The one-dimensional soft-Coulomb model of [He–H–He]²⁺

Three electrons on a continuous line repel by w(r) = 1/√(r² + 1), in atomic units. Fixed nuclei of charges 2, 1 and 2 at x = −2.75, 1.25 and 2.75 attract each with v(x) = −2/√((x + 2.75)² + 1) − 1/√((x − 1.25)² + 1) − 2/√((x − 2.75)² + 1). E is the lowest doublet. Nuclear repulsion is not included.

Bounds, including those on v and orbital energies, are rounded outwards (lower ones down, upper ones up). Gaps come from the printed numbers.

Cutting the line at ±9 with Neumann conditions can only lower E, and v ≥ −0.614 outside. With one, two or three electrons out there, their repulsion dropped and the rest bounded as below, the energy is at least −4.430 − 0.614 = −5.044, −2.520 − 2 × 0.614 = −3.748 or −3 × 0.614 = −1.842. So a lower bound for |x| < 9 holds on the whole line, up to −5.044.

At the nuclei, v(−2.75) = −2 − 1/√17 − 2/√31.25 = −2.600, v(1.25) = −2/√17 − 1 − 2/√3.25 = −2.594 and v(2.75) = −2/√31.25 − 1/√3.25 − 2 = −2.912. Inside the cuts, orbitals 1 to 5 have energies of at least −2.520, −2.128, −1.853, −1.449, −1.150. Dropping w gives E ≥ −2 × 2.520 − 2.128 = −7.168.

A preliminary trial state gives E ≤ −5.99. Bazley's inequality w ≥ P[P(w + c)⁻¹P]⁻¹P − c holds for any projection P and shift c > 0. If P keeps the orbital products with energy under the cutoff −5.99 + 3c, all others stay at or above −5.99, and a finite matrix gives the bound. Projected singly, the pairs in the orbitals (1,1,2), even or odd under exchange, would trade means for harmonic means:
pair | number | ⟨w⟩ | 1/⟨1/(w + 0.05)⟩ − 0.05
(1,1) even | 1 | 0.743 | 0.676
(1,2) odd | 1.5 | 0.248 − 0.010 ≈ 0.238 | 0.219
(1,2) even | 0.5 | 0.248 + 0.010 ≈ 0.258 | 0.225
First order is about −7.168 + 0.743 + 1.5 × 0.238 + 0.5 × 0.258 ≈ −5.939. The cutoff −5.84 keeps twelve doublets and gives −6.031. The best trial state's main configurations in the first eight orbitals have these uncertified weights.
orbitals | energy | in that matrix's lowest state | in the best trial state
(1,1,2) | −2 × 2.520 − 2.128 = −7.168 | 0.9482 | 0.9289
(1,1,3) | −2 × 2.520 − 1.853 = −6.893 | 0.0354 | 0.0362
(1,1,4) | −2 × 2.520 − 1.449 = −6.489 | 0.0094 | 0.0100
(2,3,3) | −2.128 − 2 × 1.853 = −5.834 | left out | 0.0073
(1,2,4) | −2.520 − 2.128 − 1.449 = −6.097 | 0.0038 | 0.0068
(1,2,5) | −2.520 − 2.128 − 1.150 = −5.798 | left out | 0.0044
(1,2,3) | −2.520 − 2.128 − 1.853 = −6.501 | 0.0027 | 0.0015
all others | – | 0.0005 | 0.0049

Rayleigh–Ritz with walls at ±9 gives upper bounds, and gaps are relative to w's effect, 1.17.
c | cutoff | Neumann states | lower | upper | gap | time
0.05 | −5.84 | 12 | −6.031 | −5.979 | 4.4% | 40 ms
0.2 | −5.39 | 29 | −6.009 | −5.996 | 1.1% | 50 ms
0.5 | −4.49 | 82 | −6.0035 | −5.9993 | 0.36% | 50 ms
1 | −2.99 | 287 | −6.00130 | −6.00037 | 0.079% | 0.099 s
2 | 0.01 | 1098 | −6.00074 | −6.00061 | 0.011% | 0.81 s
So −6.00074 ≤ E ≤ −6.00061. Removing electrons in turn (the least spin is lowest, by Lieb–Mattis) leaves [He–H–He]³⁺ in [−4.42950, −4.42949], costing 1.57111 to 1.57125, then [He–H–He]⁴⁺ in [−2.51916, −2.51915], costing 1.91033 to 1.91035.

Moving the three nuclei gives:
spacings | nuclear repulsion | that plus E
3, 0.5 | 2w(0.5) + 2w(3) + 4w(3.5) = 3.5202 | [−3.28774, −3.28728]
3.5, 1 | 2w(1) + 2w(3.5) + 4w(4.5) = 2.8314 | [−3.55292, −3.55252]
4, 1.5 | 2w(1.5) + 2w(4) + 4w(5.5) = 2.310013 | [−3.69073, −3.69059]
4.5, 2 | 2w(2) + 2w(4.5) + 4w(6.5) = 1.9365 | [−3.73028, −3.72954]
5.5, 3 | 2w(3) + 2w(5.5) + 4w(8.5) = 1.4576 | [−3.70173, −3.70114]
So along this path the total has a local minimum between (4, 1.5) and (5.5, 3).